The size of the ground state of a spiked oscillator, from energies alone

In the continuum in three dimensions, H = −∇² + V(r) (ħ = 1, mass ½), with V(r) = r² + 1/r³. Without its wavefunction, bound the ground state's kinetic energy ⟨T⟩, ⟨r²⟩, ⟨1/r⟩, the probability P of r < 1.5, and the polarizability α, defined by the second-order shift −½αF² under a potential Fz. Each gap is relative to the middle of its interval.

Bounds are rounded outwards (lower ones down, upper ones up), and the least transition energy Δ is rounded down. Gaps and other percentages come from the printed numbers.

Validated node counts give 4.38497 < E < 4.384971 for the ground state, and put the lowest p level above 5.560306. So every dipole transition costs at least Δ = 1.17533. The Thomas–Reiche–Kuhn sum Σ(Eₙ − E)|⟨n|z|0⟩|² = 1 then gives ⟨r²⟩ ≤ 3/Δ ≤ 2.5525 and ⟨T⟩ ≥ 3Δ/4 ≥ 0.88149 (Bertlmann–Martin).

For any f, the ground-state energy E(δ) of H + δf is concave in δ, with slope ⟨f⟩ at 0. So ⟨f⟩ lies between (E(δ) − E)/δ and (E − E(−δ))/δ, which need only lower bounds on E(±δ) and the upper bound on E. A numerical wavefunction was used to choose the size of δ, but any δ gives valid bounds.

For f = T, which changes the mass:
δ | E(δ) above | lower | E(−δ) above | upper | gap
0.1 | 4.51080 | 1.258 | 4.25325 | 1.318 | 4.7%
0.02 | 4.410579 | 1.280 | 4.359126 | 1.293 | 1.0%
0.004 | 4.390110 | 1.2847 | 4.379820 | 1.2878 | 0.24%

For f = r²:
δ | E(δ) above | lower | E(−δ) above | upper | gap
0.05 | 4.502343 | 2.347 | 4.264905 | 2.402 | 2.3%
0.01 | 4.408653 | 2.368 | 4.361178 | 2.380 | 0.51%
0.002 | 4.389715 | 2.3720 | 4.380220 | 2.3755 | 0.15%

For f = 1/r:
δ | E(δ) above | lower | E(−δ) above | upper | gap
0.2 | 4.537731 | 0.7638 | 4.230940 | 0.7702 | 0.83%
0.04 | 4.415623 | 0.7663 | 4.354266 | 0.7677 | 0.18%
0.008 | 4.391104 | 0.76662 | 4.378833 | 0.76725 | 0.082%

For P, f is 1 inside r = 1.5 and 0 outside:
δ | E(δ) above | lower | E(−δ) above | upper | gap
0.2 | 4.49427 | 0.546 | 4.27248 | 0.563 | 3.1%
0.04 | 4.407087 | 0.5529 | 4.362725 | 0.5562 | 0.60%
0.008 | 4.389403 | 0.5540 | 4.380531 | 0.5550 | 0.18%

From ⟨T⟩ ≤ 1.2878, Heisenberg's inequality gives ⟨r²⟩ ≥ 2.25/⟨T⟩ ≥ 1.7471, and its Coulomb version gives ⟨1/r⟩ ≤ √⟨T⟩ ≤ 1.1349. The first is exact for a Gaussian and the second for an exponential. At the uncertified true values, ⟨T⟩ ≈ 1.2863, ⟨r²⟩ ≈ 2.3737 and ⟨1/r⟩ ≈ 0.76696, these two inequalities miss by 26% and 48%, while the sum rule misses ⟨r²⟩ by 7.5% and ⟨T⟩ by 31%.

Altogether 2.372 ≤ ⟨r²⟩ ≤ 2.3755. Since α = 2Σ|⟨n|z|0⟩|²/(Eₙ − E), Cauchy–Schwarz with the sum rule gives α ≥ ⟨r²⟩²/4.5 ≥ 1.250 (Kirkwood), and replacing each denominator by Δ gives α ≤ 2⟨r²⟩/(3Δ) ≤ 1.348.

The same steps for other parameters, each with its own small δ:
- V = r² + 0.1/r³ has Δ = 1.7021 and 1.276 ≤ ⟨T⟩ ≤ 1.396, so 1.611 ≤ ⟨r²⟩ ≤ 1.763, which miss the uncertified 1.7428 by 7.6% and 1.2%. Concavity gives ⟨r²⟩ ≥ 1.741, so 0.673 ≤ α ≤ 0.691.
- V = r² + 10/r³ has Δ = 0.60075 and 0.4505 ≤ ⟨T⟩ ≤ 1.202, so 1.871 ≤ ⟨r²⟩ ≤ 4.994, which miss the uncertified 4.1074 by 54% and 22%. Concavity gives ⟨r²⟩ ≥ 4.105, so 3.74 ≤ α ≤ 5.55.
- V = r² + 100/r³ has Δ = 0.25938 and 0.1945 ≤ ⟨T⟩ ≤ 1.155, so 1.948 ≤ ⟨r²⟩ ≤ 11.57, which miss the uncertified 8.5532 by 77% and 35%. Concavity gives ⟨r²⟩ ≥ 8.550, so 16.2 ≤ α ≤ 29.8.